From D towards DQG, one inequality at a time: CH₂N₂O₂ (SMILES N=C[N+](=O)[O-]) with its N1–C–N2–O1 dihedral at 90°, (6e, 5o)

The model geometry is planar Cs, with these bond lengths in Å: C–N1 1.23; C–N2 1.49; N2–O1 1.21; N2–O2 1.21; N1–H1 1.02; C–H2 1.08. Angles: N1–C–N2 123°, O1–N2–C 117°, O2–N2–C 116°, H2–C–N2 113°, H1–N1–C 115°. Dihedrals: N1–C–N2–O1 180°, H1–N1–C–N2 0°. From there the two halves turn rigidly about C–N2, until the dihedral N1–C–N2–O1 is 90°. H is the Coulomb Hamiltonian of 6 electrons in the 5 natural orbitals of a singlet CASSCF/6-31G solution, with 16 inner orbitals kept full. This finite model is defined by its integrals in double precision, and its lower bounds say nothing about the continuum.

Orbitals (main atomic weights):
1: π(N–O); N2 2p 61%, O 2p 39%
2: π(C–N1); N1 2p 52%, C 2p 47%
3: nonbonding; O 2p 100%
4: π*(N–O); O 2p 59%, N2 2p 37%
5: π*(C–N1); C 2p 51%, N1 2p 48%

The determinant Φ with occupations |22200⟩ lies at −297.3071 hartree. E is H's lowest singlet eigenvalue, in millihartree (mEh) from there, and −E will be called the correlation energy. Starting from the D lower bound, how much does each short violated inequality of type Q or G buy?

Energy bounds are rounded outwards (lower ones down, upper ones up). The gaps and percentages that follow come from the printed numbers.

⟨H⟩ is linear in the one- and two-electron density matrices (the moments), so its minimum under conditions that every state obeys is a lower bound, here certified in interval arithmetic. The minimizing moments are called the optimum. With annihilators a, occupations n = a†a and their total N, ⟨B†B⟩ ≥ 0 for any linear combination B of monomials aa (D), a†a† (Q) or a†a (G). The moments are spin-invariant, and obey the sum rules ⟨X(N − 6)⟩ = ⟨XS_z⟩ = 0 for X = 1 or a†a.

Full CI (50 singlet functions) gives a state Ψ with the leading weights |22200⟩ 0.875, |22020⟩ 0.073, |20202⟩ 0.042, |02220⟩ 0.0055, |20022⟩ 0.0034, |00222⟩ 0.00027 and occupations 1.988, 1.908, 1.847, 0.165, 0.092. Ψ proves E ≤ −103.6444 and is numerically exact, so a lower bound's gap to that is its own slack. D gives E ≥ −1518.1, a gap of 1365% of the correlation energy, and DQG gives E ≥ −103.7851 (0.14%, in 0.05 s). Each step below finds a few monomials that expose a violation in the last optimum, imposes the condition on all their combinations (a small block of its matrix), and minimizes again. Progress is given as a share of the way from D to DQG. Moments are uncertified, and those of the D optimum include the occupations 2.956, 2.837, 0.001, 0.044, 0.163.

Step 1. The optimum violates G on orbitals 1 [π(N–O)] and 2 [π(C–N1)]. For B = a†₁↑a₂↓, B†B = (1−n₁↑)n₂↓ = n₂↓ − n₁↑n₂↓ has the mean 0.006 in Ψ, but −2.773 in that optimum. Then E ≥ −1215.4, up by 302.7, and 21% of the way.

Step 2. The optimum violates G on orbitals 1 [π(N–O)] and 3 [nonbonding]. Take B₁ = a†₃↓a₁↓ and B₂ = a†₁↑a₃↑.
rounded mean of | Ψ | after step 1
B₁†B₁ = n₁↓(1−n₃↓) = n₁↓ − n₁↓n₃↓ | 0.076 | −0.541
B₂†B₂ = (1−n₁↑)n₃↑ = n₃↑ − n₁↑n₃↑ | 0.006 | −0.619
B₁†B₂ = a†₁↓a₃↓a†₁↑a₃↑ = a†₁↑a†₁↓a₃↓a₃↑ | 0.021 | −1.726
The last column's −0.619 for B₂ is already impossible, and the cross term makes it worse. For B = B₁ + B₂, ⟨B†B⟩ = −0.541 − 0.619 − 2×1.726 = −4.612, against 0.124 in Ψ. Then E ≥ −1127.0, up by 88.4, and 28% of the way.

Step 3. The optimum violates Q on orbital 2 [π(C–N1)]. For B = a†₂↑a†₂↓, B†B = (1−n₂↑)(1−n₂↓) = 1 − n₂↑ − n₂↓ + n₂↑n₂↓ has the mean 0.046 in Ψ, but −1.309 in that optimum. Then E ≥ −912.7, up by 214.3, and 43% of the way.

Step 4. The optimum violates G on orbitals 1 [π(N–O)] and 5 [π*(C–N1)]. For B = a†₁↑a₅↓, B†B = (1−n₁↑)n₅↓ = n₅↓ − n₁↑n₅↓ has the rounded mean 0.000 in Ψ, but −0.798 in that optimum. Then E ≥ −864.4, up by 48.3, and 46% of the way.

Step 5. The optimum violates G on orbitals 1 [π(N–O)], 2 [π(C–N1)] and 3 [nonbonding]. Take B₁ = a†₃↓a₁↓ and B₂ = a†₁↑a₂↑.
rounded mean of | Ψ | after step 4
B₁†B₁ = n₁↓(1−n₃↓) = n₁↓ − n₁↓n₃↓ | 0.076 | 0.110
B₂†B₂ = (1−n₁↑)n₂↑ = n₂↑ − n₁↑n₂↑ | 0.006 | −0.328
B₁†B₂ = a†₁↓a₃↓a†₁↑a₂↑ = a†₁↑a†₁↓a₃↓a₂↑ | 0.000 | 1.112
The last column's −0.328 for B₂ is already impossible, and the cross term makes it worse. For B = B₁ − B₂, ⟨B†B⟩ = 0.110 − 0.328 − 2×1.112 = −2.442, against 0.082 in Ψ. Then E ≥ −837.6, up by 26.8, and 48% of the way.

Step 6. The optimum violates Q on orbitals 1 [π(N–O)] and 3 [nonbonding]. For B = a†₁↑a†₃↓, B†B = (1−n₁↑)(1−n₃↓) = 1 − n₁↑ − n₃↓ + n₁↑n₃↓ has the rounded mean 0.000 in Ψ, but −0.490 in that optimum. Then E ≥ −758.2, up by 79.4, and 54% of the way.

Step 7. The optimum violates Q on orbital 3 [nonbonding]. For B = a†₃↑a†₃↓, B†B = (1−n₃↑)(1−n₃↓) = 1 − n₃↑ − n₃↓ + n₃↑n₃↓ has the mean 0.076 in Ψ, but −0.494 in that optimum. Then E ≥ −728.1, up by 30.1, and 56% of the way.

Step 8. The optimum violates G on orbitals 1 [π(N–O)], 3 [nonbonding] and 4 [π*(N–O)]. Take B₁ = a†₁↑a₃↑ and B₂ = a†₄↑a₃↑.
rounded mean of | Ψ | after step 7
B₁†B₁ = (1−n₁↑)n₃↑ = n₃↑ − n₁↑n₃↑ | 0.006 | 0.207
B₂†B₂ = n₃↑(1−n₄↑) = n₃↑ − n₃↑n₄↑ | 0.918 | 0.194
B₁†B₂ = −n₃↑a†₄↑a₁↑ | 0.000 | −0.758
In the last column the cross term's size exceeds the Cauchy–Schwarz limit √(0.207×0.194) = 0.200. For B = B₁ + B₂, ⟨B†B⟩ = 0.207 + 0.194 − 2×0.758 = −1.115, against 0.924 in Ψ. Then E ≥ −698.7, up by 29.4, and 58% of the way.

Step 9. The optimum violates G on orbitals 1 [π(N–O)], 2 [π(C–N1)] and 3 [nonbonding]. Take B₁ = a†₃↓a₁↓ and B₂ = a†₂↑a₁↑.
rounded mean of | Ψ | after step 8
B₁†B₁ = n₁↓(1−n₃↓) = n₁↓ − n₁↓n₃↓ | 0.076 | 0.256
B₂†B₂ = n₁↑(1−n₂↑) = n₁↑ − n₁↑n₂↑ | 0.046 | −0.122
B₁†B₂ = a†₁↓a₃↓a†₂↑a₁↑ = −a†₁↓a†₂↑a₃↓a₁↑ | 0.000 | 0.685
The last column's −0.122 for B₂ is already impossible, and the cross term makes it worse. For B = B₁ − B₂, ⟨B†B⟩ = 0.256 − 0.122 − 2×0.685 = −1.236, against 0.122 in Ψ. Then E ≥ −688.8, up by 9.9, and 59% of the way.

Step 10. The optimum violates G on orbitals 1 [π(N–O)], 2 [π(C–N1)] and 3 [nonbonding]. Take B₁ = a†₃↑a₂↓ and B₂ = a†₁↑a₂↓.
rounded mean of | Ψ | after step 9
B₁†B₁ = n₂↓(1−n₃↑) = n₂↓ − n₂↓n₃↑ | 0.073 | 0.000
B₂†B₂ = (1−n₁↑)n₂↓ = n₂↓ − n₁↑n₂↓ | 0.006 | 0.000
B₁†B₂ = −n₂↓a†₁↑a₃↑ | 0.000 | 0.648
In the last column B₁ has a mean square of about zero, which by Cauchy–Schwarz leaves no room for such a cross term. For B = B₁ − B₂, ⟨B†B⟩ = 0.000 + 0.000 − 2×0.648 = −1.296, against 0.079 in Ψ. Then E ≥ −688.3, up by 0.5, and 59% of the way.

Some later steps, taken in the same way:
step | type | the block's lowest eigenvalue | E ≥ | of the way | gap over −E
15 | Q | −0.48 | −518.8 | 71% | 401%
20 | G | −0.33 | −483.3 | 73% | 366%
30 | Q | −0.35 | −357.0 | 82% | 244%
40 | Q | −0.18 | −218.3 | 92% | 111%

At step 10, withdrawing the block of step 1, 2, 3, 4, 5, 6, 7, 8, 9 or 10 would cost under 0.1, 76.7, 232.6, 82.3, under 0.1, 67.6, 18.9, 39.3, 10.2 or 0.5 mEh. After step 40, the whole matrices still have an eigenvalue of −0.43 in Q and −0.62 in G.